A moment hierarchy for spins 5/2 on a ring of 17

All 17 sites have spin s = 5/2. H = Σ J Sᵢ·Sⱼ over 17 bonds:
J = 1 on the path 1–2–…–17, 1–17
It has 1.7×10¹³ states and 34 site symmetries. Enclose its ground-state energy E₀.

Bounds are rounded outwards (lower ones down, upper ones up), and μ is rounded up. Gaps and percentages come from the printed bounds.

Luttinger–Tisza. The matrix J has det(x − J) = (x − 2)(x⁸ + x⁷ − 7x⁶ − 6x⁵ + 15x⁴ + 10x³ − 10x² − 4x + 1)². Its lowest eigenvalue is about −1.9659 (2-fold), so J + μ ⪰ 0 for μ = 1.966. Then H + ½Σ μSᵢ² is a sum of squares, and E₀ ≥ −½Σ μ s(s+1) = −½(17×1.966×8.75) ≥ −146.23. With s² instead, unentangled states have ⟨H⟩ ≥ −104.45.

Or split H into solvable pieces and their symmetry images, and add up the minima. S(A) sums the spins on the sites A:
  0.5 S₁·S(2,17) ≥ −0.5×(5/2)×(5 + 1) = −7.5 [17 images]
Pairs in several pieces get their full J: 2×0.5 = 1 on 1–2 (and pairs equivalent by symmetry). So E₀ ≥ −17×7.5 = −127.5. Luttinger–Tisza's optimum would make 0.5 S₁·S(2,17) ≈ −8.6, below its minimum.

Matrix-product states of spin 1/2 keeping 10, 30, 100 and 300 multiplets (18 s) certify E₀ ≤ −120.55, −121.11, −121.15 and −121.15. From below, minimize ⟨H⟩ over moments that obey ⟨O†O⟩ ≥ 0 for O in a growing span of operators, and two commutator conditions that any ground state meets. Quadratics are Sᵢ·Sⱼ, Sᵢ×Sⱼ and the symmetric traceless tensors SᵢᵃSⱼᵇ (also with i = j). Gaps are relative to the best trial energy, −121.15:
  the identity and the 17 spins, which is Luttinger–Tisza with the best μ (8 moments, <0.1 s): E₀ ≥ −146.22, gap 21%
  + quadratics on the 17 bonds (46 moments, <0.1 s): E₀ ≥ −122.94, gap 1.5%
  + quadratics on 34 pairs within distance 2 (94 moments, 0.1 s): E₀ ≥ −122.76, gap 1.3%
  + quadratics on all 136 pairs (332 moments, 0.7 s): E₀ ≥ −122.00, gap 0.70%
  + ⟨[H, Sᵢ·Sⱼ×Sₖ]⟩ = 0 (332 moments, 0.5 s): E₀ ≥ −121.96, gap 0.67%
  + ⟨[O†, [H, O]]⟩ ≥ 0 (332 moments, 2 s): E₀ ≥ −121.87, gap 0.59%
  + Sᵢ(Sⱼ·Sₖ) and Sᵢ·Sⱼ×Sₖ on connected sites (472 moments, 1 s): E₀ ≥ −121.58, gap 0.35%
So −7.152 ≤ E₀/17 ≤ −7.126. Entanglement gains at least −104.45 + 121.15 = 16.7, and the enclosure's width, 0.43, is 2.6% of that.

The quadratics gain 24.22 in reaching −122.00. That bound falls to −123.47 (6% of the gain lost) without Sᵢ·Sⱼ, falls to −139.28 (71% of the gain lost) without Sᵢ×Sⱼ and barely changes without the tensors.

Uncertified mean ⟨Sᵢ·Sⱼ⟩ in the last relaxation (trial state in brackets):
  distance 1: −7.15 (−7.13) on 17 pairs like 1–2
  distance 2: 5.31 (5.30) on 17 pairs like 1–3
  distance 3: −4.51 (−4.49) on 17 pairs like 1–4
  distance 4: 3.63 (3.60) on 17 pairs like 1–5
  distance 5: −2.86 (−2.83) on 17 pairs like 1–6
  distance 6: 2.04 (2.01) on 17 pairs like 1–7
  distance 7: −1.24 (−1.22) on 17 pairs like 1–8
  distance 8: 0.41 (0.40) on 17 pairs like 1–9
The pieces' gap of 5.2% arises as the trial state's unrounded correlations give 0.5 S₁·S(2,17) ≈ −7.13 against −7.5.

With ⟨H⟩ at most the trial energy, quadratics and commutators certify that in any ground state ⟨Sᵢ·Sⱼ⟩, averaged over the 17 pairs like 1–3, is in [5.08, 5.45], out of [−8.75, 6.25]. Likewise S(S+1) ≤ 6.2, so the total spin is at most 3/2.